Beyond T2 with three-electron density matrices: cyanogen iodide (ICN) with C–N at 1.4 Å, (8e, 8o)

The model geometry is linear, with these bond lengths in Å: C–I 2.00; C–N 1.16. From there C–N is set to 1.4 Å, the pieces moving rigidly. H is the Coulomb Hamiltonian of 8 electrons in the 8 natural orbitals of a ¹A₁ CASSCF/def2-SVP (core potential on I) solution, with 15 inner orbitals (8 a₁, 1 a₂, 3 b₁, 3 b₂) kept full. This finite model is defined by its integrals in double precision, and its lower bounds say nothing about the continuum.

Orbitals (C2v labels; main atomic weights):
1 (a₁): σ(C–I); I 5p 43%, C 2s 32%
2 (a₁): σ(C–N); N 2p 56%, C 2p 21%
3 (b₁), 4 (b₂): π(C–N); N 2p 54%, C 2p 46%
5 (b₁), 6 (b₂): π*(C–N); C 2p 52%, N 2p 46%
7 (a₁): σ*(C–I, C–N); C 2s 42%, N 2p 27%
8 (a₁): σ*(C–I, C–N); C 2p 46%, I 5p 29%

The determinant Φ with occupations |22220000⟩ lies at −388.7351 hartree. E is H's lowest singlet eigenvalue, in millihartree (mEh) from there, and −E will be called the correlation energy. How much of the gap that the two-electron conditions leave do the four three-electron conditions close, and which of them matter?

Energy bounds are rounded outwards (lower ones down, upper ones up). The gaps and percentages that follow come from the printed numbers, except the last sentence's shares, which are rounded to add up to 100%.

⟨H⟩ is linear in the one- and two-electron density matrices (the moments), so its minimum under conditions that every state obeys is a lower bound, here certified in interval arithmetic. The minimizing moments are called the optimum. With annihilators a, occupations n = a†a and their total N, ⟨B†B⟩ ≥ 0 for any linear combination B of monomials aa (D), a†a† (Q) or a†a (G). For aaa (T1) or a†aa (T2), the three-electron terms cancel in ⟨B†B + BB†⟩ ≥ 0. The moments are spin-invariant, and obey the sum rules ⟨X(N − 8)⟩ = ⟨XS_z⟩ = 0 for X = 1 or a†a.

Full CI (492 ¹A₁ functions) gives a state Ψ with the leading weights |22220000⟩ 0.854, |22022000⟩ 0.029, |22200200⟩ 0.029, |22111100⟩ 0.028, |21121010⟩ 0.0093, |21210110⟩ 0.0093. Ψ proves E ≤ −203.016 and is numerically exact, so a lower bound's gap to that is its own slack. With two-electron moments alone:
conditions | E ≥ | gap | gap over −E | seconds
DQG | −225.5 | 22.484 | 11% | 0.2
DQG+T1 | −213.19 | 10.174 | 5.0% | 0.4
DQG+T1+T2 | −205.35 | 2.334 | 1.1% | 2.4

T1 and T2 each ask only that a sum of two squares be positive. With three-electron moments as further unknowns, each square can be held positive alone: ⟨B†B⟩ ≥ 0 for B of type aaa (D3) and a†a†a† (Q3), which add up to T1, and a†aa (E3) and a†a†a (F3), which add up to T2. The sum rules, now also with X = a†a†aa, tie the 56 electron triples to the 28 pairs. The unknowns grow from 352 to 4,488, and the new conditions are matrices of these sizes, by spatial symmetry.
operators | a₁ | a₂ | b₁ | b₂
D3, Q3, spin 1/2 | 52 | 32 | 42 | 42
D3, Q3, spin 3/2 | 12 | 16 | 14 | 14
E3, F3, spin 1/2 | 160 | 96 | 128 | 128
E3, F3, spin 3/2 | 64 | 48 | 56 | 56

Each line below adds some of them to DQG+T1+T2. An eigenvalue is the least value of a condition's mean square over B with coefficients of norm 1, and the last column has those below −10⁻⁵ of the conditions left out, at the optimum found. That optimum is uncertified. Its three-electron moments do not enter ⟨H⟩ and need not be unique, so one violated inequality can sometimes be mended at no cost, even where the whole condition cannot.
added | E ≥ | gap over −E | share of the DQG+T1+T2 gap closed | seconds | eigenvalues
D3 and Q3 | −205.35 | 1.1% | 0% | 63 | E3 −0.017, F3 −0.017
E3 | −203.620 | 0.30% | 74% | 64 | D3 −0.00005, Q3 −0.00088, F3 −0.0014
F3 | −203.623 | 0.30% | 74% | 64 | D3 −0.00085, Q3 −0.00005, E3 −0.0013
E3 and F3 | −203.302 | 0.14% | 88% | 74 | D3 −0.00003, Q3 −0.00003
all four | −203.300 | 0.14% | 88% | 73 | –

With D3 and Q3, the optimum violates F3, for example on orbitals 1 [σ(C–I)], 2 [σ(C–N)] and 7, 8 [σ*(C–I, C–N)]. Take B₁ = a†₇↑a†₈↑a₂↓ and B₂ = a†₁↑a†₂↑a₂↓.
rounded mean of | Ψ | optimum
B₁†B₁ = n₂↓(1−n₇↑)(1−n₈↑) = n₂↓ − n₂↓n₇↑ − n₂↓n₈↑ + n₂↓n₇↑n₈↑ | 0.95199 | 0.95061
B₂†B₂ = (1−n₁↑)(1−n₂↑)n₂↓ | 0.00047 | 0.00010
B₁†B₂ = n₂↓a†₁↑a†₂↑a₈↑a₇↑ | 0.01524 | 0.01566
In the last column the cross term's size exceeds the Cauchy–Schwarz limit √(0.95061×0.00010) = 0.00975. For B = B₁ − 41B₂, ⟨B†B⟩ = 0.95061 + 1681×0.00010 − 82×0.01566 = −0.16541, against 0.49238 in Ψ. T2 lets this pass, because the optimum's ⟨BB†⟩ is about 23, which makes up for it. Imposing this 2×2 block alone gains next to nothing.

With F3, the optimum violates E3, for example on orbitals 1 [σ(C–I)], 2 [σ(C–N)] and 7, 8 [σ*(C–I, C–N)]. Take B₁ = a†₈↓a₂↑a₁↑, B₂ = a†₇↓a₂↑a₁↑, B₃ = a†₈↓a₈↑a₇↑ and B₄ = a†₇↓a₈↑a₇↑.
rounded mean of | Ψ | optimum
B₁†B₁ = n₁↑n₂↑(1−n₈↓) = n₁↑n₂↑ − n₁↑n₂↑n₈↓ | 0.959612 | 0.959015
B₂†B₂ = n₁↑n₂↑(1−n₇↓) | 0.952124 | 0.951287
B₃†B₃ = n₇↑n₈↑(1−n₈↓) | 0.000368 | 0.000422
B₄†B₄ = n₇↑(1−n₇↓)n₈↑ | 0.000420 | 0.000395
B₁†B₂ = −n₁↑n₂↑a†₇↓a₈↓ | 0.003310 | 0.003195
B₁†B₃ = (1−n₈↓)a†₁↑a†₂↑a₈↑a₇↑ | 0.015309 | 0.015534
B₁†B₄ = a†₁↑a†₂↑a₈↓a†₇↓a₈↑a₇↑ = −a†₁↑a†₂↑a†₇↓a₈↓a₈↑a₇↑ | 0.000300 | 0.000300
B₂†B₃ = a†₁↑a†₂↑a₇↓a†₈↓a₈↑a₇↑ = a†₁↑a†₂↑a†₈↓a₈↑a₇↓a₇↑ | −0.000031 | −0.000015
B₂†B₄ = (1−n₇↓)a†₁↑a†₂↑a₈↑a₇↑ | 0.015373 | 0.015585
B₃†B₄ = −n₇↑n₈↑a†₇↓a₈↓ | −0.000047 | −0.000159
For B = B₁ + B₂ − 53B₃ − 58B₄, the last column gives ⟨B†B⟩ = 0.959015 + 0.951287 + 2809×0.000422 + 3364×0.000395 + 2×0.003195 − 106×0.015534 − 116×0.000300 + 106×0.000015 − 116×0.015585 − 6148×0.000159 = −0.034336, against 0.638456 in Ψ. T2 lets this pass, because the optimum's ⟨BB†⟩ is about 39, which makes up for it. Imposing this 4×4 block alone gains next to nothing.

The optima can be compared with Ψ. In this selection, n with no arrow counts both spins, and S is an orbital's spin.
rounded mean of | Ψ | all four | DQG+T1+T2 | DQG
n₁ | 1.966 | 1.966 | 1.965 | 1.955
n₂ | 1.958 | 1.958 | 1.957 | 1.950
n₃, n₄ | 1.880 | 1.879 | 1.875 | 1.861
n₅, n₆ | 0.121 | 0.122 | 0.125 | 0.139
n₇ | 0.049 | 0.049 | 0.051 | 0.058
n₈ | 0.026 | 0.026 | 0.026 | 0.036
a†₅↑a†₅↓a₃↓a₃↑ | −0.178 | −0.179 | −0.180 | −0.188
a†₈↑a†₈↓a₁↓a₁↑ | −0.062 | −0.062 | −0.062 | −0.081
a†₇↑a†₇↓a₂↓a₂↑ | −0.060 | −0.060 | −0.061 | −0.054
S₃·S₅ | −0.019 | −0.019 | −0.018 | −0.019
S₃·S₄ | −0.017 | −0.017 | −0.019 | −0.026

So −203.300 ≤ E ≤ −203.016. The three-electron conditions divide the gap by about 2.334/0.284 = 8.2, for 30 times the run time. What is left is the sum of the certificate's squares in Ψ. In the one found, before rounding, F3 holds 53%, E3 holds 45% and the others 2%.